Casimir bounds for V₁₂ as a polyhedron of 10 triangles and 5 quadrilaterals

Sites 1, 3…7, 9, 10, 11, 12 are V³⁺ (s = 1); sites 2, 8 are V⁴⁺ (s = 1/2). H = Σ J Sᵢ·Sⱼ over 25 bonds (model values, cm⁻¹):
J = 20 on the path 1–2–…–12, 1–6, 1–11, 2–4, 2–9, 2–10, 3–5, 3–6, 4–8, 5–8, 6–11, 7–11, 8–12, 9–12, 10–12
Bound E₀, the lowest of its 236,196 energies, by splitting H into solvable pieces.

Bounds are rounded outwards (lower ones down, upper ones up). Gaps, the slack and its shares come from the printed numbers.

If H is a sum of pieces, E₀ is at least the sum of their lowest eigenvalues. S(A) sums the spins on the sites A, so S(A)² = Σ s(s+1) + 2Σ Sᵢ·Sⱼ. Two such spins of sizes a and b, coupled to c (written a ⊗ b → c), have S(A)·S(B) = [c(c+1) − a(a+1) − b(b+1)]/2. Images are under the 4 symmetries generated by (1 7)(2 8)(3 5)(10 12) and (3 10)(4 9)(5 12)(6 11).

Minimizing each bond, E₀ ≥ −10×20×(1/2)×(1 + 1) − 15×20×1×(1 + 1) = −800. That would need S₆·S(1,3,5,7,11) = −5×2 = −10, below its minimum −6.

A star is a site with some of its neighbours. A linear program shares the couplings among stars:
  10 S₂·S(1,3,4,9,10) ≥ −10×(1/2)×(5 + 1) = −30; likewise S₈·S(4,5,7,9,12)
  10 S₆·S(1,3,5,7,11) ≥ −10×1×(5 + 1) = −60; likewise S₁₁·S(1,6,7,10,12)
  10 S₃·S(2,4,5,6) ≥ −10×1×(7/2 + 1) = −45; likewise S₅·S(3,4,6,8), S₁₀·S(2,9,11,12) and S₁₂·S(8,9,10,11)
  10 S₄·S(2,3,5,8) ≥ −10×1×(3 + 1) = −40; likewise S₉·S(2,8,10,12)
  10 S₁·S(2,6,11) ≥ −10×1×(5/2 + 1) = −35; likewise S₇·S(6,8,11)
Pairs in several pieces get their full J: 2×10 = 20 on 1–2, 1–6, 2–3, 2–4, 3–4, 3–5, 3–6, 6–11 (and pairs equivalent by symmetry). So E₀ ≥ −2×30 − 2×60 − 4×45 − 2×40 − 2×35 = −510. No weights do better: ⟨Sᵢ·Sⱼ⟩ = −0.5 on 1–2, 2–4; −1.5 on 1–6, 3–4; −0.75 on 2–3; −1.25 on 3–5; −1 on 3–6, 6–11 (and images) obeys all such inequalities at this energy. But it makes S(3,4,5)² = 6 + 2×(−2×1.5 − 1.25) = −2.5, below its minimum 0.

Adding triangles:
  10 S₁·S(2,6,11) ≥ −10×1×(5/2 + 1) = −35; likewise S₇·S(6,8,11)
  5 S(1,6,11)² ≥ 0; likewise S(6,7,11)²
  10 S(2,3,4)² ≥ 10×(1/2)×(3/2) = 7.5; likewise S(2,9,10)², S(4,5,8)² and S(8,9,12)²
  10 S(3,5,6)² ≥ 0; likewise S(10,11,12)²
  10 S₁·S₂ ≥ −10×(1/2)×(1 + 1) = −10; likewise S₇·S₈
Pairs in several pieces get their full J: 2×10 = 20 on 1–2, 1–6, 6–11 (and pairs equivalent by symmetry). Subtract the squares' s(s+1) terms, 170×2 + 40×0.75 = 370. So E₀ ≥ −2×35 + 4×7.5 − 2×10 − 370 = −430. Bicliques such as S(1,3)·S(2,6) gain nothing.

Any state's mean energy bounds E₀ from above. A collinear state with 2, 4, 6, 8, 9, 11 down frustrates 2–4, 2–9, 3–5, 4–8, 6–11, 8–9, 10–12 and gives −12×20 − 6×10 + 4×10 + 3×20 = −200. In a coupled state Sᵢ acts as gᵢS(A) (projection theorem), with g = 1 at first. Joining A to B adds the energy K times the product S(A)·S(B), where K = Σ J gᵢgⱼ over the bonds between them:
  Align S(2,9,11) to 5/2: g = 1/5 for s = 1/2 and 2/5 for s = 1, inner bonds 20×0.5 = 10.
  Align S(3,5) to 2: g = 1/2, inner bonds 20×1 = 20.
  Align S(7,12) to 2: g = 1/2.
  S(3,5) with S₄, 2 ⊗ 1 → 1: product (2 − 6 − 2)/2 = −3, K = 2×20×(1/2) = 20, energy −60; g scales by (6 − 3)/2 = 3/2 and −1/2.
  S(2,9,11) with S₁₀, 5/2 ⊗ 1 → 3/2: product (3.75 − 8.75 − 2)/2 = −3.5, K = 20×(1/5) + 2×20×(2/5) = 20, energy −70; g scales by (8.75 − 3.5)/3.75 = 7/5 and −2/5.
  S(7,12) with S₈, 2 ⊗ 1/2 → 3/2: product (3.75 − 6 − 0.75)/2 = −1.5, K = 2×20×(1/2) = 20, energy −30; g scales by (6 − 1.5)/3.75 = 6/5 and −1/5.
  S₁ with S(7,8,12), 1 ⊗ 3/2 → 5/2: product (8.75 − 2 − 3.75)/2 = 1.5, K = 0, energy 0; g scales by (2 + 1.5)/8.75 = 2/5 and 3/5.
  S(1,7,8,12) with S(2,9,10,11), 5/2 ⊗ 3/2 → 1: product (2 − 8.75 − 3.75)/2 = −5.25, K = 20×(7/25)×(2/5) + 20×(2/5)×(14/25) + 3×20×(9/25)×(14/25) + 20×(−3/25)×(14/25) + 20×(−2/5)×(9/25) = 14.592, energy −76.608; g scales by (8.75 − 5.25)/2 = 7/4 and −3/4.
  S(1,2,7…12) with S(3,4,5), 1 ⊗ 1 → 2: product (6 − 2 − 2)/2 = 1, K = 2×20×(−21/100)×(3/4) + 2×20×(−1/2)×(−21/100) = −2.1, energy −2.1; g scales by 1/2 and 1/2.
  S(1…5,7…12) with S₆, 2 ⊗ 1 → 1: product (2 − 6 − 2)/2 = −3, K = 20×(7/20) + 2×20×(3/8) + 20×(63/200) + 20×(−21/100) = 24.1, energy −72.3.
So E₀ ≤ 10 + 20 − 60 − 70 − 30 − 76.608 − 2.1 − 72.3 = −281.008, with S = 1.

method | certified E₀ | relative gap to −304.09
25 bonds | ≥ −800.00 | 163%
+ 178 stars | ≥ −510.00 | 68%
+ 10 triangles | ≥ −430.00 | 41%
+ 12 bicliques | ≥ −430.00 | 41%
+ mixtures of S(A)², S(B)², S(A)·S(B) on pairs, ≤ 6 connected sites, stars or bicliques (0.2 s) | ≥ −338.02 | 11%
SDP, ⟨O†O⟩ ≥ 0 for O linear in the spins (23 moments, <0.1 s) | ≥ −435.31 | 43%
SDP, O quadratic (592 moments, 0.4 s) | ≥ −314.27 | 3.3%
collinear | ≤ −200.00 | 34%
coupled | ≤ −281.00 | 7.6%
matrix-product state (80 multiplets kept, S = 1, 1 s) | ≤ −304.09 | 0

Uncertified ⟨Sᵢ·Sⱼ⟩, averaged over images, in the matrix-product state (coupled state in brackets): −0.636 (−0.669) on 1–2, −1.093 (−1.057) on 1–6, −0.525 (−0.441) on 2–3, 0.189 (0.266) on 2–4, −1.393 (−1.365) on 3–4, 0.728 (0.878) on 3–5, −1.161 (−1.177) on 3–6, 0.546 (0.630) on 6–11. The last split's slack, −304.09 + 430 = 125.91, divides among its pieces by how far their means in that state (from unrounded correlations) exceed their minima:
piece | mean | minimum | share with images
10 S(3,5,6)² | 28 | 0 | 44%
5 S(1,6,11)² | 13.6 | 0 | 22%
10 S(2,3,4)² | 12.9 | 7.5 | 17%
10 S₁·S(2,6,11) | −28.2 | −35 | 11%
10 S₁·S₂ | −6.4 | −10 | 6%